Six spin-½ bosons on Haldane's sphere at 2l = 7 with Gaussian repulsion, total spin 0

N = 6 spin-½ bosons share the 8 orbitals of one Landau level on a sphere, a finite shell with l = 7/2. That is the value 2l = (3/2) N − 2 of Halperin's singlet ν = 2/3 state. With n_m the number of pairs of angular momentum 2l − m (spin triplets for even m, singlets otherwise), and Haldane's pseudopotentials V_m as coefficients,
H = 0.865 n₀ + 0.759 n₁ + 0.677 n₂ + 0.614 n₃ + 0.567 n₄ + 0.534 n₅ + 0.513 n₆ + 0.502 n₇.
These are the rounded values for exp(−r²/18) in the n = 0 Landau level, with r the chord in magnetic lengths ℓ and radius √(7/2). There is no neutralizing background. Bound the lowest energy E with total spin S = 0.

Bounds are rounded outwards (lower ones down, upper ones up), and the certificate's constant down. Gaps come from the printed numbers, and the shares of the excess are rounded to sum to 100%.

The 8 numbers n_m ≥ 0 sum to 15, of which S(S + 1)/2 + 3N(N − 2)/8 = 9 are triplets. Spread evenly over the pair states they give 10.4607, the mean energy of all 2,520 states with S = S_z = 0. The best S = 0 vector in 900 occupation states (70 ms) gives E ≤ 9.7619. Gaps to the upper bound are given as shares of the 0.6988 gained below that mean.

Minimizing ⟨H⟩ over mean n_m, under conditions that every state obeys, bounds E from below. The rank-k density multipole has the square G_k = 6 + 2 Σ R_k(m) n_m ≥ 0, where the 6j symbol in R_k(m) = 8(−1)^m{7/2 7/2 7−m; 7/2 7/2 k} makes it a polynomial in x = (7 − m)(8 − m)/31.5 − 1: R₁ = x, R₂ = (63 x² + 2 x − 21)/40. The spin density gives G′_k = 18 + 2 (Σ_triplet − 3 Σ_singlet) R_k n_m ≥ 0.
With G₁ alone, the minimum 9.7036 has n₂ = 25/3, n₃ = 6 and n₄ = 2/3, where R₁ ≈ −0.048, −0.365, −0.619 and G₁ = 0.
With G₁ and G₂ alone, the minimum 9.7531 has n₁ = 153/77, n₂ = 9, n₃ = 27/22 and n₇ = 39/14, where R₂ ≈ −0.333, −0.524, −0.333, 1.000 and G₁ = G₂ = 0.
With G₁, …, G₃ alone, the minimum 9.7532 has n₁ ≈ 2.25, n₂ = 8.375, n₃ = 27/22, n₄ = 5/8 and n₇ = 141/56, where R₃ ≈ −0.515, −0.013, 0.437, 0.403, −1.000 and G₁ = G₂ = G₃ = 0.
Each row gives the bound, and the multipole that its minimum violates most (relative to its constant term), both from unrounded n_m.
conditions | E ≥ | gap | worst multipole | time
G_k, k ≤ 1 | 9.7036 | 8.3% | G₂ = −6.7 | <1 ms
G_k, k ≤ 2 | 9.7531 | 1.3% | G₃ = −0.78 | <1 ms
G_k, k ≤ 3 | 9.7532 | 1.2% | all ≥ 0 | 1 ms
all G_k, G′_k | 9.7532 | 1.2% | all ≥ 0 | 2 ms
Onsager's choice, subtracting the potential's own multipole expansion, gives 9.7441 (gap 2.5%).

A rounded certificate for the full linear program subtracts
0.104 G₁ + 0.0076 G₂ + 0.0001 G₃
from H, leaving the constant −0.670200 and pair energies ≥ 0.694836. So E ≥ 15·0.694836 − 0.670200 ≥ 9.7523. The best trial state's excess of 0.0096 over that sits, by unrounded values, in G₂ (77%), n₆ (10%), n₄ (4%) and G₃ (4%), with the other 5% in smaller terms. The unrounded certificate, which isn't printed, proves the stronger 9.7532.

In all, 9.7532 ≤ E ≤ 9.7619, with the lower bound from the unrounded certificate.

The mean n_m at each optimum, and the structure factor from all the unrounded n_m (uncertified):
m | x | spread evenly | linear program | best trial
0 | 0.78 | 3.75 | 0 | 0.02
1 | 0.33 | 2.79 | 2.25 | 4.22
2 | −0.05 | 2.75 | 8.38 | 4.34
3 | −0.37 | 1.93 | 1.23 | 1.17
4 | −0.62 | 1.75 | 0.63 | 3.36
5 | −0.81 | 1.07 | 0 | 0.49
6 | −0.94 | 0.75 | 0 | 1.27
7 | −1.00 | 0.21 | 2.52 | 0.12
G_k/6 for k = 1, …, 7, linear program: 0, 0, 0, 2.79, 0.90, 2.14, 0.22.
Best trial: 0.00, 0.16, 0.57, 0.87, 1.19, 1.44, 1.44.

The same conditions, spin by spin:
S | E ≥ | E ≤
0 | 9.7532 | 9.7619
1 | 9.7532 | 9.7833
2 | 9.7541 | 9.7826
3 | 9.7561 | 9.7962
No spin is excluded for the ground state. A Zeeman term −B S_z forces S = 3 when B > 0.0421.